Electrons at fillings 1/5, 3/8 and 3/5 of the n = 3 Landau level, above a metal gate

Spin-polarized electrons on the infinite plane are confined to the n = 3 Landau level, with ν particles per flux quantum. Lengths are in magnetic lengths ℓ, and energies in e²/ℓ. A metal plane at distance 0.6 gives each charge an opposite image. The pair potential is v(r) = 1/r − 1/√(r² + 1.44), with transform v̂(k) = 2π(1 − exp(−1.2k))/k. The level's form factor is F = 1 − (3/2)x + (3/8)x² − (1/48)x³, with x = k². We bound ε, the least interaction energy per particle less the uniform mean field, in this projected model.

Bounds are rounded outwards: lower ones and their terms down, and upper ones (the trial states' energies) up. Gaps and percentages come from the printed numbers.

The guiding centres Rⱼ have a structure factor s = ⟨|Σⱼ exp(ik·Rⱼ)|²⟩/N ≥ 0, averaged over angles and without the mean density's peak. Write x = k² and [f] = ∫s f exp(−x/2) dx. A particle has on average aₘ = 2ν − 2(−1)ᵐ + [Lₘ] ≥ 0 partners of relative angular momentum m, with Laguerre's Lₘ(x). The statistics make aₘ = 0 for even m. Pairs of holes can't be negative in number either, so aₘ ≥ 8 − 4/ν for odd m. With U = (1 − (3/2)x + (3/8)x² − (1/48)x³)² v̂/(4π), ε = ε₀ + [U]/2, where ε₀ = −½∫U exp(−x/2) dx = −0.18794, rounded down. Since s ≥ 0, any W ≤ U has [W] ≤ [U]. A certificate is a W whose moment the constraints bound from below. Interval arithmetic proves each inequality for all x > 0.

Those are the pair constraints. For three-fermion operators O, ⟨O†O + OO†⟩ ≥ 0 gives matrix conditions on the same unknowns. T2 is for a pair with odd m and a hole with angular momentum j about it, up to some m + j. Its diagonal is aₘ/4 + [ψ] ≥ 1, where ψ = 2(i!/(i + l)!) xˡ Lᵢ⁽ˡ⁾(x)² exp(−x/2), i = min(m, j) and l = |m − j|. T1 is for three particles, up to some total angular momentum, and starts with 3a₁ + a₃ ≥ 16 − 16/(3ν).

ν = 1/5.
W = 0.0631L₀ + 0.0295L₂ + 0.0064L₃ + 0.0308L₄ + 0.015L₅ + 0.0464L₆ + 0.0092L₇ = 0.2004 − 0.6192x + 1.2727x²/2 − 1.5296x³/6 + 1.1238x⁴/24 − 0.4866x⁵/120 + 0.1108x⁶/720 − 0.0092x⁷/5040 ≤ U

x | 0.5 | 0.9 | 2 | 4.1 | 7 | 9.9 | 15
U | 0.0471 | 0.0014 | 0.1283 | 0.0179 | 0.5414 | 1.123 | 7.073
W | 0.0208 | 0.0011 | 0.0970 | 0.0176 | 0.4810 | 1.119 | 5.946

So [W] = 0.2784 − 0.4008ν + 0.0064a₃ + 0.015a₅ + 0.0092a₇, and ε ≥ −0.18794 + 0.09912 = −0.08882.

ν = 3/8. Use T2 for m = 5 and j = 4, with ψ = (2/5)x(5 − 10x + 5x² − (5/6)x³ + (1/24)x⁴)² exp(−x/2). The optimum with pair constraints alone violates it, with a₅/4 + [ψ] = 0.626.
W = 0.0444L₀ + 0.0275L₂ + 0.0214L₄ + 0.006725L₅ + 0.0401L₆ + 0.005L₇ + 0.0061ψ = 0.145125 − 0.449825x + 0.92965x²/2 − 1.12985x³/6 + 0.831525x⁴/24 − 0.352325x⁵/120 + 0.0751x⁶/720 − 0.005x⁷/5040 + 0.0061ψ ≤ U

x | 0.5 | 0.9 | 2 | 4.7 | 7 | 10.3 | 15
U | 0.0471 | 0.0014 | 0.1283 | 0.0011 | 0.5414 | 1.006 | 7.073
W | 0.0162 | 0.0010 | 0.0670 | 0.0008 | 0.4958 | 0.9990 | 7.038

So [W] = 0.24945 − 0.29025ν + 0.0052a₅ + 0.005a₇ + 0.0061(a₅/4 + [ψ] − 1), and ε ≥ −0.18794 + 0.07030 = −0.11764.

ν = 3/5. Use T2 for m = 5 and j = 4, with ψ = (2/5)x(5 − 10x + 5x² − (5/6)x³ + (1/24)x⁴)² exp(−x/2). The optimum with pair constraints alone violates it, with a₅/4 + [ψ] = 0.710.
W = 0.0444L₀ + 0.0274L₂ + 0.0214L₄ + 0.0068L₅ + 0.04L₆ + 0.0049L₇ + 0.0064ψ = 0.1449 − 0.4487x + 0.9267x²/2 − 1.1251x³/6 + 0.8269x⁴/24 − 0.3497x⁵/120 + 0.0743x⁶/720 − 0.0049x⁷/5040 + 0.0064ψ ≤ U

x | 0.5 | 0.9 | 2 | 4.7 | 7 | 10.2 | 15
U | 0.0471 | 0.0014 | 0.1283 | 0.0011 | 0.5414 | 1.041 | 7.073
W | 0.0163 | 0.0010 | 0.0671 | 0.0009 | 0.4942 | 1.039 | 7.060

So [W] ≥ 0.08898 + 0.0052(a₅ − 4/3) + 0.0049(a₇ − 4/3) + 0.0064(a₅/4 + [ψ] − 1), and ε ≥ −0.18794 + 0.04449 = −0.14345.

Upper bounds come from Hartree–Fock states. Uniform occupation gives νε₀, and each density wave adds its direct energy less its exchange. One crystal that converged poorly is left out.

State | ν = 1/5 | ν = 3/8 | ν = 3/5
uniform occupation | −0.0375 | −0.0704 | −0.1127
stripes | −0.0645 (period 6.8) | −0.0985 (period 7.1) | −0.1311 (period 7.2)
triangular Wigner crystal | −0.0566 | −0.0792 | −0.1194 (of holes)
triangular crystal of 2-particle bubbles | −0.0724 | −0.0866 | −0.1216 (of holes)
triangular crystal of 3-particle bubbles | −0.0617 | −0.0987 | −0.1298 (of holes)
triangular crystal of 4-particle bubbles | – | −0.0994 | −0.1313 (of holes)
triangular crystal of 5-particle bubbles | – | −0.0938 | −0.1287 (of holes)

Optimized lower bounds follow, first from the pair constraints up to a given m, and last with one group of them left out.

Constraints | ν = 1/5 | ν = 3/8 | ν = 3/5 | Time
s ≥ 0 alone | −0.1880 | −0.1880 | −0.1880 | –
m ≤ 1 | −0.1880 | −0.1880 | −0.1880 | 0.04 s
m ≤ 3 | −0.1880 | −0.1880 | −0.1880 | 0.04 s
m ≤ 5 | −0.1880 | −0.1880 | −0.1880 | 0.04 s
m ≤ 7 | −0.0885 | −0.1184 | −0.1441 | 0.06 s
m ≤ 11 | −0.0808 | −0.1174 | −0.1436 | 0.09 s
m ≤ 15 | −0.0807 | −0.1174 | −0.1436 | 0.1 s
m ≤ 19 | −0.0806 | −0.1174 | −0.1436 | 0.2 s
pairs and T1 to 15 | −0.0806 | −0.1154 | −0.1406 | 0.2 s
pairs and T2 to 4 | −0.0806 | −0.1172 | −0.1436 | 0.2 s
pairs and T2 to 10 | −0.0803 | −0.1113 | −0.1390 | 0.4 s
pairs and T1 to 15 and T2 to 16 | −0.0800 | −0.1103 | −0.1382 | 1.2 s
m ≤ 19 without the statistics' zeros | −0.0807 | −0.1175 | −0.1436 | –
m ≤ 19 without aₘ ≥ 0 | −0.1046 | −0.1228 | −0.1436 | –
m ≤ 19 without hole pairs | – | – | −0.1463 | –

With gaps relative to the best trial state's gain over uniform occupation:
At ν = 1/5, −0.0800 ≤ ε ≤ −0.0724 (22%); T1 and T2 close 7.3% of the gap that pairs leave.
At ν = 3/8, −0.1103 ≤ ε ≤ −0.0994 (38%); T1 and T2 close 39% of the gap that pairs leave.
At ν = 3/5, −0.1382 ≤ ε ≤ −0.1313 (37%); T1 and T2 close 44% of the gap that pairs leave.

The first amplitudes at the relaxations' optima are uncertified, and 0 means under 0.0005.

m | 1 | 3 | 5 | 7
pseudopotential Vₘ | 0.0431 | 0.0399 | 0.0423 | 0.0294
ν = 1/5: aₘ with pair constraints | 0.54 | 0 | 0 | 0
with T1 and T2 | 0.67 | 0 | 0 | 0
in the best trial state | 1.00 | 0.005 | 0.04 | 0.20
ν = 3/8: aₘ with pair constraints | 2.04 | 0.43 | 0 | 0
with T1 and T2 | 1.61 | 1.03 | 0.33 | 0.08
in the best trial state | 1.82 | 0.97 | 0.72 | 0.84
ν = 3/5: aₘ with pair constraints | 2.69 | 1.86 | 1.33 | 1.33
with T1 and T2 | 2.47 | 2.10 | 1.65 | 1.49
in the best trial state | 2.55 | 2.03 | 1.93 | 2.02